H in a harmonic wire, m = 1: a lower bound from the local energy, built term by term

An electron moves at distance r from a charge 1 fixed at the origin, and at distance ρ from the z axis. A harmonic trap centred on the origin has frequency 0 along z and 0.3 across. E is the lowest level with angular momentum 1 about the z axis. In atomic units
  H = −∇²/2 + V, with V = 9ρ²/200 − 1/r.
A large variational calculation gives E ≈ 0.225376 (computed), and the continuum for this symmetry starts at 0.6. The task is to prove a lower bound without a basis set.

The configurations are 0 ≤ ρ ≤ r. The lowest state is unique and has no nodes beyond those that its symmetry forces, so it is χ times a function of r and ρ, where χ = x + iy. As ∇²χ = 0, ∇²(χf) = χΔf, where Δf = ∇²f + 2∇χ·∇f/χ. Then
  |∇r|² = 1, |∇ρ|² = 1, ∇r·∇ρ = ρ/r, Δr = 4/r, Δρ = 3/ρ.

The local energy of φ = χ exp(−S) is
  W = Hφ/φ = V + ΔS/2 − |∇S|²/2.
For any state ψ of this form, integration by parts gives ⟨ψ|H − W|ψ⟩ = ∫|∇ψ − ψ∇φ/φ|²/2 ≥ 0, so E ≥ inf W (Barta's inequality). Here S must be finite inside the region. It may have cusps, but no kink across a surface, which would add a delta function to W. W is concave in the coefficients of S, so optimizing them is a convex problem with one constraint for each configuration, and only a few constraints are active. Adding a multiple of f to S changes W at the rate Δf/2 − ∇S·∇f. It can raise the best bound by at most its coefficient times the sum of these rates, weighted by the active constraints' Lagrange multipliers. Limits are for ε → 0⁺. Where W diverges, the constraint is that its leading coefficient is not negative, and the rates are those of that coefficient. The rates use the printed coefficients. Multipliers and optimized values are only computed. The multipliers add up to 1, apart from those where W diverges, and negligible ones are left out. “Proved” means that W ≥ the bound, with its denominators cleared, was verified rigorously for all configurations by Bernstein subdivision. Proved bounds are rounded down, and the gaps and their percentages come from the bounds and E as printed.

Start with S = αr, for which
  W = (2α − 1)/r − α²/2 + 9ρ²/200.
With α = 0.5, E ≥ −0.13 is proved, which leaves a gap of 0.36 to the computed E.
At the optimum, the active constraints are:
  (1) r = 1/ε, ρ = 0 (far away, along the axis): W → −α²/2, multiplier 0.5
  (2) r = 2, ρ = 0 (along the axis): W = −α²/2 + α − 1/2, multiplier 0.5
Constraint (2) lies on ρ = 0, where
  W = (2α − 1)/r − α²/2.

Each new term comes from a scan of simple ones, with constants sized from the variational wave function. Every candidate in turn is added, with all the coefficients roughly optimized, and one is picked by how much of the gap it closes, with a penalty for a long Δf. The other candidates shown are sampled afterwards, favouring those that gain, but leaving out any that beat it or nearly tie. Pairs of the candidates shown are tried too, though some may be skipped. A pair is kept only if it looks clearly better than those tried that include the term picked and have no tiny coefficient. The search also tries dropping a term that it added earlier, or changing any constant in it. These tries are reported only when they are adopted.

Round 1. About 70 candidates are tried for a term βf, including these:
  f = ρ²/(5 + ρ), Δf = 8/(5 + ρ) − 7ρ/(5 + ρ)² + 2ρ²/(5 + ρ)³.
  f = ln(3 + r²), Δf = 10/(3 + r²) − 4r²/(3 + r²)².
  f = ρ², Δf = 8.
  f = ln(10 + r²), Δf = 10/(10 + r²) − 4r²/(10 + r²)².
  f = rρ²/(1 + r), Δf = 8r/(1 + r) + 8ρ²/(r(1 + r)) − 10ρ²/(1 + r)² + 2rρ²/(1 + r)³.
With all the coefficients optimized again:
  f | rates at (1), (2) | weighted sum | best β | bound
  ρ²/(5 + ρ) | 0.8, 0.8 | 0.8 | 0.55 | 0.15
  ln(3 + r²) | 0, 0.27 | 0.14 | no gain (meaning under about 1% of what is left to gain)
  ρ² | 4, 4 | 4 | 0.085 | 0.18
  ln(10 + r²) | 0, 0.17 | 0.085 | no gain
  rρ²/(1 + r) | 4, 2.7 | 3.4 | 0.11 | 0.20
Keep rρ²/(1 + r), so that S = αr + βrρ²/(1 + r).
With β = 0.11 and α = 0.58, E ≥ 0.202 is proved, which leaves a gap of 0.023.
At the optimum, the active constraints are:
  (1) r = 2.54, ρ = 2.54 (perpendicular to the axis): multiplier 0.75
  (2) r = 1.5, ρ = 0 (along the axis): W = −α²/2 + 4α/3 + 12β/5 − 2/3, multiplier 0.25
Constraint (1) lies on r = ρ, where
  W = (2α − 1)/ρ + 9ρ²/200 + 8βρ/(1 + ρ) − 5βρ²/(1 + ρ)² + βρ³/(1 + ρ)³ − (α + 3βρ²/(1 + ρ) − βρ³/(1 + ρ)²)²/2.

Round 2. About 70 candidates are tried for a term γf, including these:
  f = ρ³/r², Δf = 15ρ/r² − 14ρ³/r⁴.
  f = rρ²/(10 + r²), Δf = 8r/(10 + r²) + 8ρ²/(r(10 + r²)) − 22rρ²/(10 + r²)² + 8r³ρ²/(10 + r²)³.
  f = ρ⁴/(3 + r)⁴, Δf = 24ρ²/(3 + r)⁴ − 48ρ⁴/(r(3 + r)⁵) + 20ρ⁴/(3 + r)⁶.
  f = ln(0.5 + ρ), Δf = 3/(ρ(0.5 + ρ)) − 1/(0.5 + ρ)². It makes εW → 3γ at r = 2 + ε, ρ = ε, so γ ≥ 0.
  f = r²ρ²/(20 + r²), Δf = 8r²/(20 + r²) + 18ρ²/(20 + r²) − 26r²ρ²/(20 + r²)² + 8r⁴ρ²/(20 + r²)³.
  f = r/(2 + ρ²), Δf = 8(2 − 2r² + ρ²)/(r(2 + ρ²)³). It makes ε²W → −γ²/162 at r = 1/ε + 2, ρ = 2, so γ = 0.
With all the coefficients optimized again:
  f | rates at (1), (2) | weighted sum | best γ | bound
  ρ³/r² | −0.84, 0 | −0.63 | −0.0086 | 0.2059
  rρ²/(10 + r²) | −0.24, 0.49 | −0.058 | −0.12 | 0.2103
  ρ⁴/(3 + r)⁴ | −0.018, 0 | −0.014 | −1.4 | 0.2133
  ln(0.5 + ρ) | −0.20, +∞ | +∞ | 0.010 | 0.2060
  r²ρ²/(20 + r²) | 0.20, 0.40 | 0.25 | 0.0091 | 0.2048
Keep ρ⁴/(3 + r)⁴, so that S = αr + βrρ²/(1 + r) + γρ⁴/(3 + r)⁴.
With γ = −1.4, β = 0.132 and α = 0.553, E ≥ 0.213 is proved, which leaves a gap of 0.012.
At the optimum, the active constraints are:
  (1) r = 2.61, ρ = 2.28 (at 61° to the axis): multiplier 0.88
  (2) r = 0.8, ρ = 0 (along the axis): W = −α²/2 + 5α/2 + 16β/9 − 5/4, multiplier 0.1
  (3) r = 4, ρ = 4 (perpendicular to the axis): multiplier 0.02

Round 3. About 70 candidates are tried for a term δf, including these:
  f = rρ²/(10 + r²).
  f = ρ⁴/(r³(1 + r)), Δf = 24ρ²/(r³(1 + r)) − 24ρ⁴/(r⁵(1 + r)) − 6ρ⁴/(r⁴(1 + r)²) + 2ρ⁴/(r³(1 + r)³).
  f = r²/(10 + r), Δf = 10/(10 + r) − 8r/(10 + r)² + 2r²/(10 + r)³.
  f = r², Δf = 10. It makes ε²W → −2δ² at r = 1/ε, ρ = 0, so δ = 0.
  f = ρ⁶/r⁵, Δf = 48ρ⁴/r⁵ − 50ρ⁶/r⁷.
  f = ρ²/r, Δf = 8/r − 6ρ²/r³.
With all the coefficients optimized again:
  f | rates at (1), (2), (3) | weighted sum | best δ | bound
  rρ²/(10 + r²) | −0.063, 0.30, −1.1 | −0.047 | −0.064 | 0.2146
  ρ⁴/(r³(1 + r)) | 0.021, 0, −0.14 | 0.016 | 0.031 | 0.2136
  r²/(10 + r) | −0.020, 0.36, −0.41 | 0.010 | 0.16 | 0.2137
  ρ⁶/r⁵ | 0.41, 0, −1.7 | 0.33 | 0.0079 | 0.2157
  ρ²/r | −0.23, 5, −1.2 | 0.27 | 0.0072 | 0.2143
Some of their pairs, including the one that looked best, as δf + ηg:
  f | g | best δ, η | bound
  rρ²/(10 + r²) | r²/(10 + r) | −0.086, 0.22 | 0.2185
  ρ⁴/(r³(1 + r)) | ρ²/r | 0.0037, 0.0072 | 0.2144
  r²/(10 + r) | ρ⁶/r⁵ | 0.11, 0.010 | 0.2165
  r²/(10 + r) | ρ²/r | 0.20, 0.0096 | 0.2163
Keep rρ²/(10 + r²) and r²/(10 + r), so that S = αr + βrρ²/(1 + r) + γρ⁴/(3 + r)⁴ + δrρ²/(10 + r²) + ηr²/(10 + r).
With η = 0.22, δ = −0.09, γ = −0.4, β = 0.1274 and α = 0.5337, E ≥ 0.2183 is proved, which leaves a gap of 0.0071.
At the optimum, the active constraints are:
  (1) r = 2.38, ρ = 1.65 (at 44° to the axis): multiplier 0.677
  (2) r = 3.8, ρ = 3.8 (perpendicular to the axis): multiplier 0.21
  (3) r = 1, ρ = 0 (along the axis): multiplier 0.11
  (4) r = 50, ρ = 0 (along the axis): multiplier 0.003

Round 4. Try other constants in the term ρ⁴/(3 + r)⁴, written as ρ⁴/(k + r)⁴:
  k = 0.5: 0.2147
  k = 1: 0.2156
  k = 10: 0.2204
  k = 20: 0.2214
Keep k = 20, so that S = αr + βrρ²/(1 + r) + γρ⁴/(20 + r)⁴ + δrρ²/(10 + r²) + ηr²/(10 + r).
With η = 0.26, δ = −0.18, γ = −90, β = 0.1455 and α = 0.525, E ≥ 0.2212 is proved, which leaves a gap of 0.0042.
At the optimum, the active constraints are:
  (1) r = 2.4, ρ = 1.91 (at 53° to the axis): multiplier 0.8
  (2) r = 4.3, ρ = 4 (at 68° to the axis): multiplier 0.13
  (3) r = 0.73, ρ = 0 (along the axis): multiplier 0.07

Round 5. About 60 candidates are tried for a term ζf, including these:
  f = ln(1 + r), Δf = 4/(r(1 + r)) − 1/(1 + r)².
  f = ρ⁴/(r³(1 + r)).
  f = ρ²/(0.5 + ρ), Δf = 8/(0.5 + ρ) − 7ρ/(0.5 + ρ)² + 2ρ²/(0.5 + ρ)³.
  f = ln(0.5 + ρ). It makes εW → 3ζ at r = 2 + ε, ρ = ε, so ζ ≥ 0.
With all the coefficients optimized again:
  f | rates at (1), (2), (3) | weighted sum | best ζ | bound
  ln(1 + r) | −0.055, −0.19, 1.1 | 0.0083 | 0.051 | 0.2216
  ρ⁴/(r³(1 + r)) | 0.17, −0.088, 0 | 0.12 | 0.0015 | 0.2216
  ρ²/(0.5 + ρ) | 0.0075, −1.0, 8 | 0.44 | 0.0075 | 0.2222
  ln(0.5 + ρ) | −0.091, −0.25, +∞ | +∞ | 0.011 | 0.2232
Keep ln(0.5 + ρ), so that S = αr + βrρ²/(1 + r) + γρ⁴/(20 + r)⁴ + δrρ²/(10 + r²) + ηr²/(10 + r) + ζ ln(0.5 + ρ).
With ζ = 0.01, η = 0.32, δ = −0.16, γ = −80, β = 0.1405 and α = 0.4977, E ≥ 0.223 is proved, which leaves a gap of 0.0024.
At the optimum, the active constraints are:
  (1) r = 2.3, ρ = 1.87 (at 54° to the axis): multiplier 0.83
  (2) r = 4, ρ = 4 (perpendicular to the axis): multiplier 0.11
  (3) r = 4, ρ = 3.3 (at 56° to the axis): multiplier 0.04
  (4) r = 0.27, ρ = 0.25 (at 68° to the axis): multiplier 0.02

Round 6. About 60 candidates are tried for a term κf, including these:
  f = ρ²/(3 + r)², Δf = 8/(3 + r)² − 16ρ²/(r(3 + r)³) + 6ρ²/(3 + r)⁴.
  f = ρ²/(2 + ρ²), Δf = 32/(2 + ρ²)³.
  f = ln(2 + ρ²), Δf = 8/(2 + ρ²) − 4ρ²/(2 + ρ²)².
  f = ρ²/(1 + r)², Δf = 8/(1 + r)² − 16ρ²/(r(1 + r)³) + 6ρ²/(1 + r)⁴.
With all the coefficients optimized again:
  f | rates at (1), (2), (3), (4) | weighted sum | best κ | bound
  ρ²/(3 + r)² | 0.0089, −0.091, −0.048, 0.30 | 0.0015 | no gain
  ρ²/(2 + ρ²) | −0.10, −0.067, −0.084, 1.7 | −0.060 | −0.014 | 0.22383
  ln(2 + ρ²) | −0.043, −0.51, −0.41, 1.8 | −0.072 | −0.0079 | 0.22350
  ρ²/(1 + r)² | 0.013, −0.11, −0.060, 1.5 | 0.026 | 0.0075 | 0.22330
Some of their pairs, including the one that looked best, as κf + νg:
  f | g | best κ, ν | bound
  ln(2 + ρ²) | ρ²/(1 + r)² | −0.010, 0.011 | 0.22384
  ρ²/(3 + r)² | ρ²/(1 + r)² | −0.33, 0.10 | 0.22454
  ρ²/(2 + ρ²) | ln(2 + ρ²) | −0.017, 0.0025 | 0.22385
  ρ²/(3 + r)² | ln(2 + ρ²) | 0.032, −0.010 | 0.22372
Keep ρ²/(3 + r)² and ρ²/(1 + r)², so that S = αr + βrρ²/(1 + r) + γρ⁴/(20 + r)⁴ + δrρ²/(10 + r²) + ηr²/(10 + r) + ζ ln(0.5 + ρ) + κρ²/(3 + r)² + νρ²/(1 + r)².
With ν = 0.1, κ = −0.327, ζ = 0.0003, η = 0.307, δ = −0.121, γ = −88, β = 0.13761 and α = 0.5, E ≥ 0.22452 is proved, which leaves a gap of 0.00086.

So far, S = 0.5r + 0.13761rρ²/(1 + r) − 88ρ⁴/(20 + r)⁴ − 0.121rρ²/(10 + r²) + 0.307r²/(10 + r) + 0.0003 ln(0.5 + ρ) − 0.327ρ²/(3 + r)² + 0.1ρ²/(1 + r)²
gives E ≥ 0.22452. The gap is 0.24% of the first one, and 0.23% of the binding energy. Optimized, all the terms give 0.22454, and leaving out one that was added earlier would give:
  without rρ²/(1 + r): 0.177
  without ρ⁴/(20 + r)⁴: 0.2214
  without rρ²/(10 + r²): 0.2204
  without r²/(10 + r): 0.2186
  without ln(0.5 + ρ): 0.22453
  without ρ²/(3 + r)²: 0.2233

The search went further. Those steps are left out, as each gained little or was not proved, but they did lead to a better bound. The best one proved is E ≥ 0.2246, which leaves a gap of 0.00078, and comes from
  S = 0.5003r + 0.1355rρ²/(1 + r) − 67ρ⁴/(20 + r)⁴ − 0.122rρ²/(10 + r²) + 0.308r²/(10 + r) − 0.388ρ²/(3 + r)² + 0.11ρ²/(1 + r)² + 0.06ρ²/(20 + ρ²).